Free energy of the repulsive lattice gas on the king's-move lattice

The infinite king's-move lattice has a site at each integer (x,y). Bonds join sites that differ by (1,0), (0,1), (1,−1) or (1,1). Each site holds n = 0 or 1 particles. The Boltzmann weight has a factor (1/2)^(nᵢnⱼ) for each bond and (3/2)^nᵢ for each site. Bound κ = lim Z^(1/N), where Z sums these weights on a rectangle of N sites with free boundaries. The free energy per site is −kT ln κ.

Bounds are rounded outwards (lower ones down, upper ones up), and the gaps between them come from the printed numbers.

Let λₙ and μₙ be the growth factors of Z per row on an open strip and on a cylinder, with rows of n sites. Building Z column by column instead uses a matrix S that is symmetric, because the weights are mirror symmetric. Rayleigh's principle for S, with half of a strip as trial vector, gives κ^(n−m) ≥ λₙ/λₘ for odd m < n, and tr Sⁿ gives κⁿ ≤ μₙ for even n (Calkin–Wilf).

Each growth factor is the top eigenvalue of a transfer matrix T. Rows equivalent under spatial symmetry form one class. Entry (i, j) sums the weights of all rows of class j that can follow one of class i.

Strip of 1, on 0, 1: 4T = [4 6; 4 3], so λ₁ = (7 + √97)/8 ≈ 2.1061.
Strip of 2, on 00, 01, 11: 128T = [128 384 144; 128 192 36; 128 96 9] maps (18, 11, 8) to (7680, 4704, 3432), so 7680/18 ≤ 128λ₂ ≤ 3432/8. Numerically, λ₂ ≈ 3.3387.
Cylinder of 2, joined both ways round, on 00, 01, 11: 1024T = [1024 3072 576; 1024 1152 72; 1024 384 9] maps (58, 33, 24) to (174592, 99136, 72280), so 99136/33 ≤ 1024μ₂ ≤ 72280/24. Numerically, μ₂ ≈ 2.9369.
Strip of 3, on 000, 001, 010, 011, 101, 111: 4096T = [4096 12288 6144 9216 9216 3456; 4096 9216 3072 3456 4608 864; 4096 6144 3072 2304 2304 432; 4096 4608 1536 864 1152 108; 4096 6144 1536 1152 2304 216; 4096 3072 768 288 576 27] maps (41, 26, 20, 15, 18, 12) to (955904, 614144, 470336, 353456, 419744, 278180), so 278180/12 ≤ 4096λ₃ ≤ 614144/26. Numerically, λ₃ ≈ 5.7292.
Cylinder of 3, on 000, 001, 011, 111: 32768T = [32768 147456 110592 13824; 32768 73728 27648 1728; 32768 36864 6912 216; 32768 18432 1728 27] maps (39, 21, 14, 11) to (6074880, 3232320, 2151240, 1689513), so 1689513/11 ≤ 32768μ₃ ≤ 6074880/39. Numerically, μ₃ ≈ 4.7164.

Each eigenvalue lies between a Rayleigh quotient and the largest ratio (Tv)ᵢ/vᵢ of a positive vector (Collatz–Wielandt), and what follows uses those enclosures unrounded, or the exact values. The table skips some odd n, takes the best m, and gives the least gap so far in ln κ over the estimated entropy, Δ ≈ 0.562 per site.
n | m | κ ≥ | κ ≤ | gap/Δ | time
2 | 1 | 1.5852 | 1.7138 | 14% | <0.01 s
3 | 1 | 1.6493 | – | 6.8% | <0.01 s
4 | 3 | 1.6714 | 1.6831 | 1.2% | <0.01 s
5 | 3 | 1.6783 | – | 0.51% | <0.01 s
6 | 5 | 1.6808 | 1.6821 | 0.14% | <0.01 s
8 | 7 | 1.68184 | 1.68197 | 0.014% | <0.01 s
10 | 9 | 1.681947 | 1.681959 | 0.0013% | <0.01 s
12 | 11 | 1.6819572 | 1.6819585 | 0.00014% | 0.04 s
14 | 13 | 1.68195831 | 1.68195844 | 1.4×10⁻⁵% | 0.2 s
16 | 15 | 1.681958423 | 1.681958436 | 1.4×10⁻⁶% | 0.8 s

Parity matters here: λ₃/λ₂ = 1.716 exceeds κ and μ₃^(1/3) = 1.6770 is below κ.

Altogether 0.5199588424 ≤ ln κ ≤ 0.5199588502. With all weights raised to the powers 1 ∓ 0.0002, μ₁₆ gives κ ≤ 1.681972688 and κ ≤ 1.681944191. As ln κ is convex in that power, chords to κ ≥ 1.681958423 bound its slope, the mean log weight per site: −0.042406 ≤ ⟨ln w⟩ ≤ −0.042308. So the entropy has 0.562266 ≤ ln κ − ⟨ln w⟩ ≤ 0.562365.